Frustrating spins 1/2 on a 6-site fragment of the face-centred cubic lattice

All 6 sites have spin s = 1/2. H = Σ J Sᵢ·Sⱼ over 9 bonds:
J = 1 on 1–3, 1–6, 2–6, 3–4, 3–5, 4–6
J = x on 1–2, 2–4, 3–6
As x rises from 0, bound the first point x* at which the ground state's total spin changes.

Bounds are rounded outwards (lower ones down, upper ones up), and the intercepts and slopes of the states' lines are rounded up. Percentages come from the printed bounds.

Write H = A + xB. For x ≤ 0, Lieb–Mattis applies to the sublattices {1,2,4,5} and {3,6}, of spins 4×1/2 = 2 and 2×1/2 = 1, so S = 1. Let E be the lowest energy with S = 1, and F that of the other 3 sectors. Certified diagonalization (<0.1 s) gives, at x = 0:
S | multiplets | energy ≥ | slope ⟨B⟩ ≤
0 | 5 | −2.119 | 0.145
1 | 9 | −2.452 | 0.646
2 | 5 | −0.867 | 0.684
3 | 1 | 1.499 | 0.751

Split B into solvable pieces, with S(…) summing spins:
  S₂·S(1,4) ≥ −(1/2)×(1 + 1) = −1
  S₃·S₆ ≥ −(1/2)×(1/2 + 1) = −0.75
So B ≥ −1 − 0.75 = −1.75. By Weyl, F ≥ −2.119 − 1.75x while E's state at x = 0 gives E ≤ −2.451 + 0.646x, so x* ≥ 0.332/2.396 ≥ 0.138.

E and F are concave, so they lie above their chords and below their states' lines ⟨A⟩ + x⟨B⟩. The spin holds while one of E's lines is under F's chords, and has changed once one of F's lines is under E's chords. A coarse scan first finds the spin changed at x = 0.5, so start there.
x = 0.5: E ≥ −2.155 with line −2.409 + 0.51x, and F ≥ −2.255 (S = 0) with line −1.959 − 0.589x.
  −2.409 + 0.51x minus F's chord is −0.29 at 0 and 0.101 at 0.5, so x* ≥ 0.5×0.29/0.391 ≥ 0.370.
  −1.959 − 0.589x minus E's chord is 0.493 at 0 and −0.0985 at 0.5, so x* ≤ 0.5×0.493/0.5915 ≤ 0.417.
x = 0.4: E ≥ −2.209 with line −2.43 + 0.555x, and F ≥ −2.201 (S = 0) with line −1.999 − 0.499x.
  [0, 0.4] is safe: at worst, at 0.4, −2.208 < −2.201.
  −2.43 + 0.555x minus F's chord is −0.007 at 0.4 and 0.1025 at 0.5, so x* ≥ 0.4 + 0.1×0.007/0.1095 ≥ 0.4063.
  −1.999 − 0.499x minus E's chord is 0.0104 at 0.4 and −0.0935 at 0.5, so x* ≤ 0.4 + 0.1×0.0104/0.1039 ≤ 0.4101.
x = 0.412: E ≥ −2.2015 with line −2.4281 + 0.5503x, and F ≥ −2.2061 (S = 0) with line −1.995 − 0.5122x.
  −2.4281 + 0.5503x minus F's chord is −0.00698 at 0.4 and 0.0047236 at 0.412, so x* ≥ 0.4 + 0.012×0.00698/0.0117036 ≥ 0.4071.
  −1.995 − 0.5122x minus E's chord is 0.00912 at 0.4 and −0.0045264 at 0.412, so x* ≤ 0.4 + 0.012×0.00912/0.0136464 ≤ 0.4081.

So 0.4071 ≤ x* ≤ 0.4081. The width is 0.25% of the lower end, and Weyl's bound reached 34% of that end. To first order in x, S = 0 would cross at (−2.119 + 2.452)/(0.646 − 0.145) ≈ 0.665. Classical spins start to cant near 0.310. Further diagonalization finds a ground state with S = 0 at x = 0.409, 0.5, 1, 1.5 and 2; S = 1 at x = 3, 5 and 10.